Stability against breakup of a biexciton with hole masses 1.5 and 1 and electron mass 1 in a plane

Four point charges move in a continuous plane, with H = Σ pᵢ²/2mᵢ + Σᵢ<ⱼ qᵢqⱼ/rᵢⱼ and ħ = 1. Particles 1 to 4 have charges +1, +1, −1, −1 and masses 1.5, 1, 1, 1. E is the bottom of the spectrum, at zero total momentum, with identical particles symmetric in space. Labels such as 13 name groups of particles. Is there a bound state, and by how much?

All bounds are rounded outwards (lower ones down, upper ones up), with T and the required −V rounded up. Percentages come from the printed numbers and, except the first trial function's, are rounded down.

By the HVZ theorem the continuum starts at the lowest breakup into two fragments. A trial energy proves binding only against lower bounds on those. A fragment with no attraction counts as 0, and a pair with attraction −g/r and ν = 1/mᵢ + 1/mⱼ has −2g²/ν. Triples are bounded below by a verified local energy (Barta) or by their pairs. Upper bounds come from Gaussians or from their own breakups. Rounded outwards:
13, 14: g = 1, ν = 5/3, energy −1.2
23, 24: g = 1, ν = 2, energy −1
123, 124: [−1.26874, −1.25926], at least 4.9% below its pair 13
134: [−1.35096, −1.33978], at least 11% below its pair 13
234: [−1.12963, −1.12158], at least 12% below its pair 23

The breakups, up to symmetry, are:
fragments | their charges | energy
13 + 24 | 0, 0 | −2.2
134 + 2 | −1, +1 | [−1.35096, −1.33978]
123 + 4 | +1, −1 | [−1.26874, −1.25926]
234 + 1 | −1, +1 | [−1.12963, −1.12158]
12 + 34 | +2, −2 | 0
The lowest is 13 + 24.

A first trial function is exp(−Σ aᵢⱼrᵢⱼ²), with a₁₃ = a₁₄ = 0.25, a₂₃ = a₂₄ = 0.16 and the rest zero. Its kinetic energy is Σaν ≈ (2 × 0.25 × 5/3 + 2 × 0.16 × 2) ≈ 1.473. Each ⟨1/r⟩ is √(2π/Ω), where Ω is the pair's resistance in a network of conductances aᵢⱼ: Ω₁₂ = 5.125, Ω₁₃ = Ω₁₄ = 3.220, Ω₂₃ = Ω₂₄ = 4.345, Ω₃₄ = 4.878. The potential energy is 1.107 − 2 × 1.397 − 2 × 1.203 + 1.135 ≈ −2.958. The total, about −1.485, is 33% short of −2.20000.

Sums of such Gaussians, symmetrized and with every aᵢⱼ locally optimized as a random search adds terms, under a growing cap on their widths, give in ball arithmetic the upper bounds U. Margins are relative, and rounded down.
Gaussians | U | margin below −2.20000 | seconds
1 | −1.770 | −19.6% | 0.03
3 | −2.176 | −1.10% | 0.09
8 | −2.351 | 6.86% | 0.3
20 | −2.40126 | 9.14% | 1
60 | −2.41266 | 9.66% | 2.8
200 | −2.41355 | 9.70% | 13

U first passes −2.20000 with eight Gaussians. The system is bound, by at least 0.213. A separate splitting of H into triples gives E ≥ −2.8542, so the binding energy is at most 0.655.

In the last trial state (⟨1/r⟩ is rounded so as to raise the energy, and ⟨r⟩ is uncertified):
pairs | qᵢqⱼ | ⟨1/r⟩ | ⟨r⟩ | ⟨r⟩ of the pair alone
12 | +1 | 0.94424 | 1.63 | –
13, 14 | −1 | 1.8018 | 1.19 | 0.833
23, 24 | −1 | 1.5568 | 1.32 | 1.00
34 | +1 | 0.94604 | 1.65 | –
Its potential energy is thus V ≤ −4.8269, and its kinetic energy is found to be T ≤ 0.80018/m₁ + 0.55499/m₂ + 0.66257/m₃ + 0.66257/m₄. For other masses the same state, best dilated, gives E ≤ −V²/(4T). That proves binding if it's below each breakup whose fragments don't have opposite charges, since a 1/r tail binds any that do. For example:
change | T | E ≤ | those breakups ≥ | verdict
m₁ × 0.8 | 2.5470 | −2.2869 | −2.0910 (13 + 24) | bound
m₁ × 1.25 | 2.3069 | −2.5249 | −2.3044 (13 + 24) | bound
m₂ × 0.8 | 2.5524 | −2.2820 | −2.0889 (13 + 24) | bound
m₂ × 1.25 | 2.3026 | −2.5296 | −2.3112 (13 + 24) | bound
m₃ × 0.8 | 2.5793 | −2.2582 | −2.0889 (14 + 23) | bound
m₃ × 1.25 | 2.2811 | −2.5534 | −2.3637 (13 + 24) | bound
m₃ and m₄ × 0.8 | 2.7449 | −2.1220 | −1.9324 (13 + 24) | bound
m₃ and m₄ × 1.25 | 2.1486 | −2.7109 | −2.4748 (13 + 24) | bound
At the original masses it's enough that −V ≥ 4.6087 > √(4 × 2.4136 × 2.20000). The repulsions add up to at most 1.891 and can only raise thresholds, so they could all be 11% stronger.